Temple's bound for H₈⁷⁺ as a heptagonal pyramid

Nuclei 1–7 (charge 1) are at height z = 0, 2.3 from the z axis, at azimuths 0°, 360/7°, …, 2160/7°; nucleus 8 (charge 1) is at (0,0,2). They are held fixed. An electron in ℝ³, at distances r₁, …, r₈ from them, has H = −½Δ − 1/r₁ − … − 1/r₈ in atomic units. We enclose its ground energy E from a trial function's mean ⟨H⟩ and variance σ².

Bounds are rounded outwards (lower ones down, upper ones up), and gaps come from the printed numbers. Each basis's ⟨H⟩ and Eckart's numerator are rounded up, and ρ and Eckart's denominator down.

The point group C₇v makes the sites within {1–7} equivalent. The distances, which the sums use unrounded, are
site | to 1 | to 2 | to 3 | to 4 | to 5 | to 6 | to 7 | to 8 | others' charge/distance, summed | ⟨H⟩ in its 1s orbital
1 | 0 | 1.996 | 3.60 | 4.48 | 4.48 | 3.60 | 1.996 | 3.05 | 2.33 | −2.77
8 | 3.05 | 3.05 | 3.05 | 3.05 | 3.05 | 3.05 | 3.05 | 0 | 2.30 | −2.78

The ground state has no node, so the group leaves it unchanged, and all trial functions below are invariant too. If ρ is at most the next level of that symmetry, then ⟨(H−E)(H−ρ)⟩ ≥ 0, so E ≥ ⟨H⟩ − σ²/(ρ − ⟨H⟩) once ⟨H⟩ < ρ. Birman–Schwinger with N Sturmian shells on each of the 8 sites and a bounded tail certifies these floors under the first three such levels:
N | lowest | second | third | time
2 | −5.61 | −5.56 | −4.22 | 30 ms
4 | −3.47 | −3.03 | −2.54 | 30 ms
6 | −3.28 | −2.73 | −2.30 | 40 ms
8 | −3.26 | −2.69 | −2.28 | 80 ms
12 | −3.25 | −2.68 | −2.27 | 0.5 s
18 | −3.247 | −2.670 | −2.265 | 8.7 s
So take ρ = −2.67.

As a first trial function u, add up
7e^(−0.4rᵢ²) + 6e^(−2.5rᵢ²) for i = 1–7;
10e^(−0.4r₈²) + 5e^(−2.5r₈²).
With T = −½Δ and V = T − H, normalized u has ⟨T⟩ = 0.398, ⟨V⟩ = 3.519, ‖Tu‖² = 0.686, 2⟨Tu,Vu⟩ = 3.925 and ⟨V²⟩ = 13.395. So ⟨H⟩ is in [−3.121, −3.120] and σ² = ‖Hu‖² − ⟨H⟩² ≈ 0.686 − 3.925 + 13.395 − 9.739, from unrounded integrals, is at most 0.418, which gives E ≥ −3.121 − 0.418/0.45 ≥ −4.05.

Now give each site Gaussians with exponents 0.02×2.5ʲ, j = 0–31 for s, 1–10 for p, 1–6 for d and 2–4 for f, and keep their combinations of that symmetry; the interval integrals take 26 s. Temple uses the Ritz vector, and Lehmann's bound is Temple's maximized over the basis, which grows in j or in angular momentum, whichever gives the smaller σ². The split is the percentage of σ² within 0.12 of a site, from 0.12 to 1.2, and beyond 1.2 (uncertified).
basis | size | ⟨H⟩ | σ² ≤ | split | Temple | Lehmann | its gap/(−E)
s, j≤3 | 8 | −3.073 | 0.512 | 25/47/28 | −4.35 | −4.28 | 37%
sp, j≤3 | 17 | −3.187 | 0.320 | 34/51/15 | −3.81 | −3.73 | 17%
sp, j≤6 | 32 | −3.234 | 0.215 | 77/15/8 | −3.62 | −3.55 | 9.7%
sp, j≤10 | 52 | −3.2360 | 0.0619 | 64/9/27 | −3.346 | −3.335 | 3.1%
sp, j≤15 | 62 | −3.2360 | 0.0263 | 16/20/64 | −3.283 | −3.275 | 1.2%
spd, j≤15 | 86 | −3.24521 | 0.00521 | 77/7/16 | −3.2543 | −3.2534 | 0.25%
spd, j≤20 | 96 | −3.24521 | 0.00166 | 28/22/50 | −3.2481 | −3.2474 | 0.067%
spdf, j≤20 | 111 | −3.245417 | 0.000490 | 84/8/8 | −3.24627 | −3.24622 | 0.025%
spdf, j≤25 | 121 | −3.245417 | 0.000126 | 36/31/33 | −3.24564 | −3.24561 | 0.0059%
spdf, j≤31 | 133 | −3.245417 | 8.73×10⁻⁵ | 8/44/48 | −3.24557 | −3.24554 | 0.0038%
In the last row Temple's bound is 8.73×10⁻⁵/0.575 ≈ 0.00015 under ⟨H⟩, and beats the Sturmian floor −3.247.

Raising the top exponent from 1.8×10⁶ to 1.8×10⁸ divides σ² by 3.9 and lifts Temple's bound by 0.00063, while the unrounded ⟨H⟩ moves by less than 10⁻⁹. A missing cusp costs variance in proportion to (charge × ψ)² at the site. The best ψ has |ψ| = 0.19 at {1–7} and |ψ| = 0.20 at {8}, which, counting every site, predicts shares of 86% and 14%; within 0.12 of the sites, the row spdf, j≤20 has 86% and 14%.

Leaving out some of the 133 functions moves the two unrounded bounds as follows:
left out | ⟨H⟩ rises by | Lehmann falls by
j>10 | 7.6×10⁻⁶ | 0.059
exponents up to 0.05 | 1.3×10⁻⁶ | 8.8×10⁻⁶
p | 0.0043 | 0.025
d | 0.0035 | 0.013
f | 0.00021 | 0.0012
those on {1–7} | 0.087 | 0.060
those on {8} | 0.0072 | 0.0029

The second level's floor from N = 2, −5.56, is under E itself and can't serve as ρ. With ρ = −3.03 from N = 4, Temple's last gap would be 0.00041 in place of 0.00015. Ignoring symmetry, ρ couldn't exceed the first excited level, about −2.949 (uncertified), which would widen the gap at least 1.9-fold. Lehmann's method with two levels under ρ = −2.27 gives E ≥ −3.24549. Its floor for the second level of this symmetry, with the second Ritz value, puts that level in [−2.66789, −2.66745], which is [0.57752, 0.57804] above E. By Eckart's inequality, at most (⟨H⟩ − E)/(ρ − E) ≤ 7.3×10⁻⁵/0.575 ≤ 0.00013 of the last Ritz vector's squared norm lies outside the true state. Altogether −3.24549 ≤ E ≤ −3.245417.